The second S level of three bosons on a centre of charge 6, by projecting the repulsion

Three identical spinless bosons of unit mass and charge −1 move around a fixed charge Z = 6. In the continuum and in atomic units, H = Σᵢ(pᵢ²/2 − 6/rᵢ) + Σᵢ<ⱼ 1/rᵢⱼ. The sector S has L = 0 and even parity, with multiplets at E₁ ≤ E₂ ≤ …. Enclose E₂.

Bounds and ranges are rounded outwards (lower ends down, upper ends up), with the blocks' levels rounded down. The shares kept and each step's gap come from the printed numbers.

Without repulsion the orbitals lie at −18/n², and S begins with 1s³ at −54; 1s²2s at −40.5; 1s²3s at −38. So E₂ ≥ −40.5. As Z → ∞ the second level becomes 1s²2s. The hydrogenic Slater integrals of 1s²2s, in units of Z, are F⁰ = 5/8 for 1s²; F⁰ = 17/81, G⁰ = 16/729 for 1s2s.

For a projector P on pair functions, Cauchy–Schwarz gives 1/r₁₂ ≥ P(P r₁₂ P)⁻¹P (Bazley). With a single function this replaces ⟨1/r₁₂⟩ by 1/⟨r₁₂⟩. At Z = 6 the three pairs of 1s²2s S are:
pair | number | ⟨1/r₁₂⟩ | ⟨r₁₂⟩ | share kept
1s² S | 1 | F⁰ = 3.750 | 0.3646 | 73%
1s2s S | 2 | F⁰ + G⁰ = 1.391 | 1.028 | 70%
Summed over pairs, that keeps 4.69 of a repulsion of 6.53.

Let P cover all pairs from 1s–2s, so that a boson outside this set feels no repulsion. Lower all omitted orbitals of each l to the first of them, written for instance ≥3s (Fox). This comparison Hamiltonian splits into blocks. The inner block, with all three in the set, has four states, starting at −45.566 and −35.630. The others have infinitely degenerate levels. Here are the lowest few, one for each symmetry of the core, which is named by its largest component:
1s² S + ≥3s: −33.179 − 18/9 ≥ −35.179
1s + ≥2p, ≥2p: −18.000 − 18/4 − 18/4 ≥ −27.000
No such block undercuts −35.630, so E₂ ≥ −35.630.

Next we add hydrogenic shells or compact orbitals r^(l+j) exp(−12r), j = 0, 1, …, whose one-boson levels are also replaced by lower bounds. Compact (1,1) means one s and one p in all. At each step E₂ lies above the lesser of the two block columns, and below full CI in the same orbitals, all verified in interval arithmetic. Gaps are relative to 5.943, the best CI energy's rise above −40.5, and times leave out the integrals and the other moves.
step | added | states | inner block's second level | lowest other block | CI | gap | seconds | other moves tried, and their gaps
1 | 1s–2s | 4 | −35.630 | S + ≥3s at −35.179 | −33.730 | 32% | 0.04 | –
2 | compact (1,1) | 13 | −35.084 | S + ≥3s at −34.673 | −33.895 | 20% | 0.02 | 3s: 21%
3 | 3s | 24 | −35.026 | S + ≥4s at −33.789 | −34.392 | 11% | 0.03 | compact (2,2,1): 13%
4 | compact (2,2,1) | 59 | −34.820 | S + ≥4s at −33.648 | −34.474 | 5.8% | 0.02 | 4s: 9.9%
5 | compact (3,3,2,1) | 140 | −34.724 | S + ≥4s at −33.607 | −34.511 | 3.6% | 0.05 | 4s: 5.2%; 2p: 5.2%
6 | compact (5,4,3,2) | 345 | −34.660 | S + ≥4s at −33.590 | −34.541 | 2.0% | 0.2 | 4s: 3.1%; 2p: 3.1%
7 | compact (7,6,5,4,3) | 1237 | −34.618 | S + ≥4s at −33.572 | −34.553 | 1.1% | 0.2 | 4s: 1.8%; 2p: 1.7%
8 | 2p | 1374 | −34.612 | S + ≥4s at −33.572 | −34.554 | 0.98% | 0.3 | 4s: 1.0%
9 | 4s | 1499 | −34.610 | S + ≥5s at −33.167 | −34.556 | 0.91% | 0.2 | 3p: 0.98%
10 | 5s | 1636 | −34.610 | S + ≥6s at −32.947 | −34.557 | 0.89% | 0.2 | 3p: 0.91%
Thus −34.610 ≤ E₂ ≤ −34.557, from step 10.

These diagnostics are uncertified, and use unrounded values. The last CI state's repulsion of 5.36 comes mainly from the pair symmetries below. The fourth column is the share that the projection misses in each step's own CI state. The last is how far the second inner level, whichever state that then is, falls if this symmetry's repulsion is dropped.
symmetry | pairs | repulsion | missed at steps 1–10 | fall
S | 3.00 | 5.35 | 28%, 8.7%, 5.6%, 3.1%, 2.2%, 1.6%, 1.0%, 0.89%, 0.89%, 0.89% | 5.89
In all 0.048 is missed, 99.95% of it in S pairs, against a last gap of 0.053. Traces aside, the CI state (in brackets, the inner block's) has 2.998 (2.999) s bosons, and in unscreened orbitals it includes 79% (80%) 1s²2s, 16% (15%) 1s²3s, 1.2% (1.1%) 1s³ and 1.0% (0.98%) 1s²4s.

The S continuum starts at the lowest S level of two bosons, which a separate calculation puts in [−32.407, −32.406]. So E₂ is bound by 2.150 to 2.204. Step 10's other eigenvalues put E₁ in [−43.657, −43.549]. With the inner block's next level in place of its second, the lower bound on E₃ first clears −34.557 at step 3, with −33.789, and reaches −33.388 at step 10, which proves E₃ − E₂ ≥ 1.169.

Beyond first order, Δ = E₂ + (9/8)Z² − 1.08865Z lies in [−0.642, −0.588]. Projection and CI at other charges give:
Z = 4 (1s–4s, 2p + 25 compact): E₂ in [−14.260, −14.232], Δ in [−0.615, −0.586]
Z = 10 (1s–5s, 2p + 25 compact): E₂ in [−102.306, −102.204], Δ in [−0.693, −0.590]